Choosing moments to bound the energy of a C₁₂H₁₂ hydrocarbon with one hexagon in the Hubbard model

The molecule is C₁₂H₁₂, with the SMILES C=CC=Cc1ccc(C=C)cc1. Its 12 carbons, numbered in that order, have one π orbital each, and the 12 bonds are 1–2–…–10, 11–12, 5–12 and 8–11. The Hamiltonian is H = −t Σ hᵢⱼ + U Σ nᵢ↑nᵢ↓, where hᵢⱼ = Σσ (c†ᵢσ cⱼσ + h.c.) hops along a bond. Here t = 1 and U = 4, so energies are in units of t.

E₀ is the lowest energy of this finite lattice model with 12 π electrons. Which of 11 families of constraints raise a lower bound on it most cheaply?

Bounds are rounded outwards (lower ones down, upper ones up). Unless stated otherwise, gaps and percentages come from the printed numbers.

The Hückel levels are ±2.224, ±1.777, ±1.414, ±1, ±0.845 and ±0.423, so 12 free electrons close a shell below a gap of 0.846, at a total of −15.37. With the interaction, the best determinant found, which breaks spin symmetry with |n↑ − n↓| up to 0.88, gives E₀ ≤ −5.594, and a Lanczos vector of spin 0 over 853,776 determinants gives E₀ ≤ −7.038. Their difference, 1.444, serves as the correlation energy.

A ground state makes the matrix ⟨A†B⟩ positive semidefinite for A, B in any list of operators, and has ⟨A†(Σnᵢ − 12)⟩ = 0, so the least ⟨H⟩ under these conditions is a lower bound. The first list has 1, cᵢσ, nᵢ, nᵢ↑nᵢ↓, cᵢ↑cᵢ↓, the spins Sᵢ and their adjoints. Averaging over spin rotations, particle–hole conjugation and the symmetry (6↔12, 7↔11) leaves 228 unknown moments, and the bound is −15.369, which up to rounding is no better than dropping the interaction. No state has the optimal moments found. They make atom 2 empty, single and double with probabilities p₀ = 0.000, p₁ = 1.000 and p₂ = 0.000, for which Cauchy–Schwarz limits √(⟨h₁₂⟩² + ⟨h₂₃⟩²) to √(8p₁)(√p₀ + √p₂) = 0.00, yet they have √(1.746² + 0.960²) = 1.99.

At atom 5 the equations of motion are
  [c₅↑, H] = −c₄↑ − c₆↑ − c₁₂↑ + 4n₅↓c₅↑,
  [n₅↓c₅↑, H] = 4n₅↓c₅↑ − (n₅↓c₄↑ − S⁻₅c₄↓ + c†₄↓c₅↑c₅↓) − (n₅↓c₆↑ − S⁻₅c₆↓ + c†₆↓c₅↑c₅↓) − (n₅↓c₁₂↑ − S⁻₅c₁₂↓ + c†₁₂↓c₅↑c₅↓).
They suggest some of these 11 candidates, each taken together with adjoints, spin-rotated images and i ↔ j:
- Hubbard operators: nᵢ↓cᵢ↑ on the 12 atoms
- bond hops: c†ᵢσ cⱼσ′ on the 12 bonds
- spin-dressed electrons: Sᶻᵢcⱼ↑ + S⁻ᵢcⱼ↓ on the 12 bonds
- charge-dressed electrons: nᵢcⱼ↑ on the 12 bonds
- pair-dressed holes: c†ⱼ↓cᵢ↑cᵢ↓ on the 12 bonds
- spin-3/2 operators: S⁺ᵢcⱼ↓ on the 12 bonds
- distant pair dressings: c†ₖ↓cᵢ↑cᵢ↓ on the 14 pairs i, k two bonds apart
- distant pairs: cᵢσ cₖσ′ on the 14 pairs i, k two bonds apart
- three-site operators: the spin-½ parts of c†cc, one factor per atom, on the 14 connected triples
- three-site density matrices: ρ ⪰ 0 on the 14 connected triples
- stationarity conditions: ⟨[H, A†B]⟩ = 0, true of any eigenstate, for A and B of the form cᵢ↑ or nᵢ↓cᵢ↑

Each round tries every candidate left. The table gives the share of the remaining gap that it closes, and in brackets the moments that it adds. Of those that close at least 2% and a third of the round's largest share, the best per added moment is kept. A row ends when its family is kept. We stop after six rounds. Figures for sets whose bounds aren't printed use unrounded values.

candidate | round 1 | round 2 | round 3 | round 4 | round 5 | round 6
Hubbard operators | 88% (68)
bond hops | 86% (236) | 4% (236) | 16% (226) | 0% (226) | 2% (120) | 2% (120)
spin-dressed electrons | 0% (160) | 53% (229)
charge-dressed electrons | 66% (160) | 20% (229) | 5% (355) | 3% (355) | 23% (696) | 21% (696)
pair-dressed holes | 55% (143) | 8% (221) | 3% (365) | 1% (365) | 15% (714) | 14% (714)
spin-3/2 operators | 0% (100) | 0% (91) | 26% (63)
distant pair dressings | 0% (192) | 2% (274) | 3% (430) | 3% (430) | 7% (821) | 6% (821)
distant pairs | 0% (210) | 0% (192) | 15% (192) | 0% (192) | 0.1% (142) | 0.3% (142)
three-site operators | 0% (941) | 16% (1151) | 41% (1588) | 20% (1579)
three-site density matrices | 81% (343) | 31% (316) | 30% (270) | 5% (270) | 7% (196) | 8% (196)
stationarity conditions | 0% (92) | 0% (64) | 1% (64) | 1% (64) | 10% (54)

round | added | moments | largest block | seconds for the kept set | E₀ ≥ | gap/correlation energy
1 | Hubbard operators | 296 | 20 | 0.2 | −8.040 | 69%
2 | spin-dressed electrons | 525 | 38 | 0.3 | −7.506 | 32%
3 | spin-3/2 operators | 588 | 38 | 0.5 | −7.385 | 24%
4 | three-site operators | 2167 | 92 | 9.5 | −7.315 | 19%
5 | stationarity conditions | 2221 | 92 | 15 | −7.288 | 17%
6 | three-site density matrices | 2417 | 92 | 23 | −7.269 | 16%

The spin-dressed electrons work together with the Hubbard operators: they raise the bound by under 0.001 in round 1, but by 0.534 in round 2. Once the Hubbard operators are in, the gain from bond hops falls from 7.149 to 0.039. Leaving one family out of the final set multiplies its gap by 2.7 (Hubbard operators), 2.2 (spin-dressed electrons), 1.00 (spin-3/2 operators), 1.33 (three-site operators), 1.11 (stationarity conditions) and 1.08 (three-site density matrices).

Here are some uncertified moments of the optima found, beside the symmetry-averaged trial state's. Spin correlations are left out where the energy needn't fix them yet.

moment | round 1 | round 2 | round 6 | trial state
⟨n₁↑n₁↓⟩ | 0.058 | 0.066 | 0.069 | 0.073
⟨n₂↑n₂↓⟩ | 0.098 | 0.100 | 0.098 | 0.099
⟨n₃↑n₃↓⟩ | 0.089 | 0.094 | 0.095 | 0.100
⟨n₄↑n₄↓⟩ | 0.084 | 0.094 | 0.095 | 0.099
⟨n₅↑n₅↓⟩ | 0.112 | 0.119 | 0.123 | 0.129
⟨h₁₂⟩ | 1.217 | 1.230 | 1.249 | 1.297
⟨h₂₃⟩ | 0.976 | 0.869 | 0.778 | 0.720
⟨h₃₄⟩ | 1.086 | 1.139 | 1.171 | 1.233
⟨h₄₅⟩ | 0.901 | 0.829 | 0.761 | 0.676
⟨h₅₆⟩ | 0.940 | 0.941 | 0.957 | 0.982
⟨S₁·S₂⟩ | – | −0.516 | −0.514 | −0.540
⟨S₂·S₃⟩ | – | −0.299 | −0.223 | −0.177
⟨S₃·S₄⟩ | – | −0.456 | −0.462 | −0.473
⟨S₄·S₅⟩ | – | −0.273 | −0.214 | −0.140

The mean occupations per one-electron orbital, each rounded on its own, are:

level | round 1 | round 2 | round 6 | trial state
−2.224 | 1.912 | 1.871 | 1.868 | 1.857
−1.777 | 1.871 | 1.836 | 1.824 | 1.815
−1.414 | 1.817 | 1.794 | 1.776 | 1.774
−1.000 | 1.707 | 1.724 | 1.732 | 1.736
−0.845 | 1.645 | 1.678 | 1.667 | 1.679
−0.423 | 1.390 | 1.498 | 1.514 | 1.579
0.423 | 0.610 | 0.502 | 0.486 | 0.421
0.845 | 0.355 | 0.322 | 0.333 | 0.321
1.000 | 0.293 | 0.276 | 0.268 | 0.264
1.414 | 0.183 | 0.206 | 0.224 | 0.226
1.777 | 0.128 | 0.164 | 0.176 | 0.185
2.224 | 0.088 | 0.129 | 0.132 | 0.143

With the multipliers checked in interval arithmetic, the families kept give −7.269 ≤ E₀ ≤ −7.038. For other values of U, here is the bracket with the first list and Hubbard operators, and the share of it that one more family closes.

U | 1 | 2 | 8 | 16
E₀ ≤ | −12.604 | −10.308 | −3.983 | −2.069
E₀ ≥ | −12.747 | −10.763 | −5.136 | −2.861
bond hops | 0% | 2% | 3% | 2%
spin-dressed electrons | 55% | 56% | 54% | 57%
charge-dressed electrons | 26% | 22% | 20% | 17%
pair-dressed holes | 13% | 10% | 5% | 2%
spin-3/2 operators | 0% | 0% | 0% | 0%
distant pair dressings | 10% | 6% | 1% | 0.1%
distant pairs | 0% | 0% | 0% | 0%
three-site operators | 18% | 18% | 12% | 6%
three-site density matrices | 17% | 24% | 42% | 54%
stationarity conditions | 0% | 0% | 0% | 0%